Bounds from closed walks for the Hubbard model on the square lattice with flux π at n = 1

Spin-½ electrons move on an infinite two-dimensional lattice with sites A and B in each cell. Each cell's bonds, with the far end's cell offset in brackets, are of two types:
  α: A–B, B–A(1,0), with t = 1
  β: A–A(0,1), with t = 1; B–B(0,1), with t = −1
Each site has four bonds.

  H = −Σ_bonds t T_ij + Σ_sites U d_i,

with T_ij = Σ_σ (c†_iσ c_jσ + h.c.), n_i = n_i↑ + n_i↓ and d_i = n_i↑ n_i↓. Here U = 5. There is n = 1 electron per site, and e is the ground-state energy per site. What do closed walks prove about e and ⟨d⟩?

Bounds are rounded outwards (lower ones down, upper ones up), and a tiny safety margin can shift even round values. Gaps come from the printed bounds, as does the percentage after “at least”, which is rounded down.

The Langer–Mattis bound. The lattice is bipartite, so averaging over particle–hole conjugation makes every ⟨n_iσ⟩ = ½. Then b_iσ = (2n_i,−σ − 1)c_iσ has {b, b†} = 1 and ⟨{c, b†}⟩ = 0, so c and b obey Pauli's principle as two orbitals would. Since d = (c†b + b†c)/4 + n_σ/2, H is quadratic in them apart from U/4 per site, and a level ε of the hopping matrix gives the block [[ε, 0.625], [0.625, 0]] for each spin. Filling the negative levels gives
  e ≥ 1.25 − avg √(ε² + 1.5625),
where avg is the mean over that matrix's spectrum. The Fermi sea in a staggered magnetic field ±Δ has ⟨d_i⟩ = ¼ − m_i², m_i being its staggered shift of ⟨n_i↑⟩. With |U|m² ≥ 2Δm − Δ²/|U|,
  e ≤ 1.25 + Δ²/5 − avg √(ε² + Δ²).

At wave vector k the levels solve ε² − 4 − 2 cos k₁ − 2 cos 2k₂ = 0. Let w count the walks of j steps to each site, weighted by the product of their t. Then Σw², averaged over the start, is M_2j = avg ε^2j.
  From A (and likewise B), by j:
    1: 1 on B(−1,0), A(0,−1), B, A(0,1). Σw² = 4.
    2: 4 on A; 1 on A(−1,0), A(0,−2), A(0,2), A(1,0). Σw² = 20.
    3: 5 on B(−1,0), A(0,−1), B, A(0,1); 1 on B(−2,0), B(−1,−2), A(−1,−1), A(−1,1), B(−1,2), A(0,−3), B(0,−2), B(0,2), A(0,3), A(1,−1), B(1,0), A(1,1). Σw² = 112.
    4: 20 on A; 8 on A(−1,0), A(0,−2), A(0,2), A(1,0); 2 on A(−1,−2), A(−1,2), A(1,−2), A(1,2); 1 on A(−2,0), A(0,−4), A(0,4), A(2,0). Σw² = 676.
    5: 28 on 4 sites; 10 on 8 sites; 9 on 4 sites; 2 on 8 sites; 1 on 12 sites. Σw² = 4304.
    6: 112 on A; 57 on 4 sites; 24 on 4 sites; 12 on 4 sites; 3 on 8 sites; 1 on 4 sites. Σw² = 28496.
So M_2 = 4, M_4 = 20, M_6 = 112, M_8 = 676, M_10 = 4304 and M_12 = 28496.

In x = ε², the square root has negative even derivatives and positive odd ones. So Gauss's quadrature overestimates its mean, and Radau's, with an extra node at x = 0, underestimates it.
  One Gauss node, at M_2: e ≥ 1.25 − √(4 + 1.5625) ≥ −1.1085.
  One Radau node, at M_4/M_2 = 5 with weight M_2²/M_4 = 0.8, and Δ = 1.7: 1.25 + 0.578 − (0.2) × 1.7 − (0.8)√(5 + 2.89) gives e ≤ −0.7591.
More nodes are zeros of the orthogonal polynomials P_(j+1) = εP_j − a_j P_(j−1), with a_j = 4, 1, 3, 5/3, 7/3, 57/35. Each sum is of weight × square root, and its bound is certified from unrounded values.
  Gauss, to M_6: x² − 8x + 12 = 0 at 2.00000 and 6.00000; 0.50000 × 1.88746 + 0.50000 × 2.75000 ≈ 2.31873, so e ≥ −1.0688.
  Radau, to M_8, Δ = 1.7: 3x² − 29x + 61 = 0 at 3.09328 and 6.57338; 0.08197 × 1.70000 + 0.58463 × 2.44607 + 0.33340 × 3.07626 ≈ 2.59502, so e ≤ −0.7670.
  Gauss, to M_10: x³ − 12x² + 39x − 28 = 0 at 1.00000, 4.00000 and 7.00000; 0.22222 × 1.60078 + 0.55556 × 2.35850 + 0.22222 × 2.92617 ≈ 2.31627, so e ≥ −1.0663.
  Radau, to M_12, Δ = 1.7: 35x³ − 477x² + 1916x − 2139 = 0 at 1.86049, 4.55231 and 7.21576; 0.04441 × 1.70000 + 0.29949 × 2.17956 + 0.48488 × 2.72806 + 0.17122 × 3.17896 ≈ 2.59534, so e ≤ −0.7673.
Walks of 16, 24 or 32 steps give −1.0661 ≤ e ≤ −0.7673, in <0.1 s. By Radau's rule the lower formula is at most −1.0660.

Anderson's bound instead spreads one cell of H − μN over equivalent terms of an operator h on the sites A00 B00 A01 B01 B02 A11, numbered from 1, and takes its lowest level over all particle numbers. Symmetries may change signs of c, so within a type a hopping on a bond of opposite t counts with a minus sign. Sites are named by position, so B10 is site B of cell (1,0). The best weights, at μ = 2.5, round to
  h = −0.02 T_12 − 1.01 T_34 − 0.97 T_46 − 0.02 T_13 + 1.01 T_24 + 0.97 T_45 − 0.03 d_1 + 0.3 d_2 + 0.3 d_3 + 9.43 d_4 + 0.02 n_1 − 0.15 n_2 − 0.15 n_3 − 4.72 n_4.
With 0, 1, 2, … electrons the lowest levels are about 0.00, −5.45, −7.05, −7.17, −7.218, −7.218, −7.218, −7.214, −7.209, −7.16, −7.04, −5.44, 0.00. The proved minimum gives e ≥ [−7.2184 + 2.5 × 2]/2 = −1.1092. A separate certificate, not shown, has less rounded coefficients, and its own minimum over all particle numbers gives −1.1069.
Below, U varies, and the best bounds' gap is relative to |upper bound|.
U | Langer–Mattis | cluster | upper bound | gap
1.25 | −1.6336 | −1.7118 | −1.6026 | 1.9%
2.5 | −1.4037 | −1.4704 | −1.2902 | 8.8%
5 | −1.0661 | −1.1069 | −0.7673 | 39%
10 | −0.6859 | −0.6586 | −0.3959 | 66%
20 | −0.3820 | −0.3112 | −0.1994 | 56%
The cluster is better at U = 10 and 20. At large U the two formulas tend to −8/|U| and −4/|U|.

At U = 5, a matrix-product state of bond dimension 120 on independent strips improves the upper bound to −0.8071, so at least 13% of the gap between the two 32-step bounds lies on the upper side. Thus −1.0661 ≤ e ≤ −0.8071. The lower bound comes from walks of 32 steps, by a separate certificate that is not shown. Since e is concave in U with slope ⟨d⟩, the chord to U = 20 gives ⟨d⟩ ≥ (−0.3112 + 0.8071)/15 ≥ 0.033, and that to U = 1.25 gives ⟨d⟩ ≤ (−0.8071 + 1.6336)/3.75 ≤ 0.221. Uncertified, the lower formula's slope is 0.109, and the best trial state has 0.130.